Three different atoms in a one-dimensional trap

Atoms A, B and C of masses 1, 2 and 1 move on a continuous line, each in a harmonic trap with ħ = ω = 1. Pairs repel by gδ(x − x′), with g(AB) = 0.5, g(AC) = 0.5 and g(BC) = 1. E is the third level of even parity of the internal motion, without the centre of mass's ½.

Bounds are rounded outwards (lower ones down, upper ones up). Gaps come from the printed numbers.

In mass-scaled coordinates this is a plane oscillator, where a pair of reduced mass μ makes a δ line of strength γ = g√μ: 0.5√(2/3) = 0.40825 for AB, 0.5√(1/2) = 0.35355 for AC and 1√(2/3) = 0.81650 for BC. Each ordering fills a wedge of angle φ, with cos²φ = (2/3) × (1/2)/1² = 1/3 (54.736°) for BAC, cos²φ = (2/3) × (2/3)/2² = 1/9 (70.529°) for ABC and cos²φ = (1/2) × (2/3)/1² = 1/3 (54.736°) for ACB. Free levels are 1, 3, 3, 3, 5, 5, 5, 5, …, and hard cores on all three pairs give 1 + 180°/54.736° in ACB, so 3 ≤ E ≤ 4.289.

In the free states with (2, 0), (1, 1) and (0, 2) quanta along and across AB, √π V = 0.40825 × [[1, 0, 0], [0, 0, 0], [0, 0, 1/2]] + 0.35355 × [[1/3, 0, 1/3], [0, 2/3, 1/3], [1/3, 1/3, 1/2]] + 0.81650 × [[11/27, 4/27, 4/27], [4/27, 8/27, −10/27], [4/27, −10/27, 43/54]] ≈ [[0.859, 0.121, 0.239], [0.121, 0.478, −0.185], [0.239, −0.185, 1.031]], with eigenvalues 0.347, 0.811 and 1.209, so first order estimates 3 + 0.811/√π = 3.458.

Weinstein weakens each line by letting it act on only n Hermite modes. With G their free resolvent, each negative eigenvalue of 1/γ + G(ε) is a level lifted above ε. Take ε = 3.11 and the mode exp(−x²/2), which leaves 2.61 for the motion across. On one line G = Γ(−1.055)/2Γ(−0.555) = −2.4866. Between lines √π G = Σⱼ C(2j, j) 4⁻ʲ cos²ʲφ/(2j + 1 − ε):
AB and AC: −1/2.11 − (1/6)/0.11 + (1/24)/1.89 + (5/432)/3.89 + (35/10368)/5.89 + …, so the whole series gives G = −1.1077
AB and BC: −1/2.11 − (1/18)/0.11 + (1/216)/1.89 + (5/11664)/3.89 + 4.17×10⁻⁵/5.89 + …, so G = −0.5509
AC and BC: −1/2.11 − (1/6)/0.11 + (1/24)/1.89 + (5/432)/3.89 + (35/10368)/5.89 + …, so G = −1.1077.
On AB, AC and BC, 1/γ + G = [[2.4495 − 2.4866, −1.1077, −0.5509], [−1.1077, 2.8284 − 2.4866, −1.1077], [−0.5509, −1.1077, 1.2247 − 2.4866]], with eigenvalues −2.30, −0.048 and 1.39. Of four free levels under 3.11, two can stay, so E ≥ 3.11. At 3.16, [[0.775, −0.834, −0.456], [−0.834, 1.154, −0.834], [−0.456, −0.834, −0.450]] lifts one of four, too few.

Rayleigh–Ritz with polynomials in each wedge's polar coordinates gives upper bounds. Gaps are relative to the shift from 3, about 0.374.
n | trial functions | lower | upper | gap | time
1 | 7 | 3.11 | 4.16 | 281% | 0.12 s
2 | 19 | 3.3732 | 3.3818 | 2.3% | 0.13 s
4 | 61 | 3.373679 | 3.373726 | 0.013% | 0.16 s
8 | 127 | 3.3737125 | 3.3737225 | 0.0027% | 0.21 s
16 | 271 | 3.3737195 | 3.3737225 | 0.00080% | 0.37 s
32 | 433 | 3.37372146 | 3.37372241 | 0.00025% | 0.96 s
So 3.37372146 ≤ E ≤ 3.37372241. Eight modes give 3.276 without AB (whose trial ⟨V⟩ is 0.098), 3.366 without AC (whose trial ⟨V⟩ is 0.003) and 3.182 without BC (whose trial ⟨V⟩ is 0.195).

The same methods enclose the other low levels of this symmetry.
level | free | bounds (lower at n = 8) | all cores hard
lowest | 1 | [1.69239, 1.69273] | 1 + 180°/70.529° ≈ 3.552 in ABC
second | 3 | [3.164553, 3.164554] | 1 + 180°/54.736° ≈ 4.289 in BAC
fourth | 3 | [3.56834, 3.56892] | 3 + 180°/70.529° ≈ 5.552 in ABC
fifth | 5 | [5.116570, 5.116571] | 1 + 360°/70.529° ≈ 6.104 in ABC
sixth | 5 | [5.149808, 5.149810] | 3 + 180°/54.736° ≈ 6.289 in BAC

Scaling all couplings:
g(AB), g(AC), g(BC) | lower at n = 16 | upper
0.05, 0.05, 0.1 | 3.0448992 | 3.0448993
0.25, 0.25, 0.5 | 3.2073315 | 3.2073327
1, 1, 2 | 3.6096263 | 3.6096292
5, 5, 10 | 4.0988768 | 4.0988770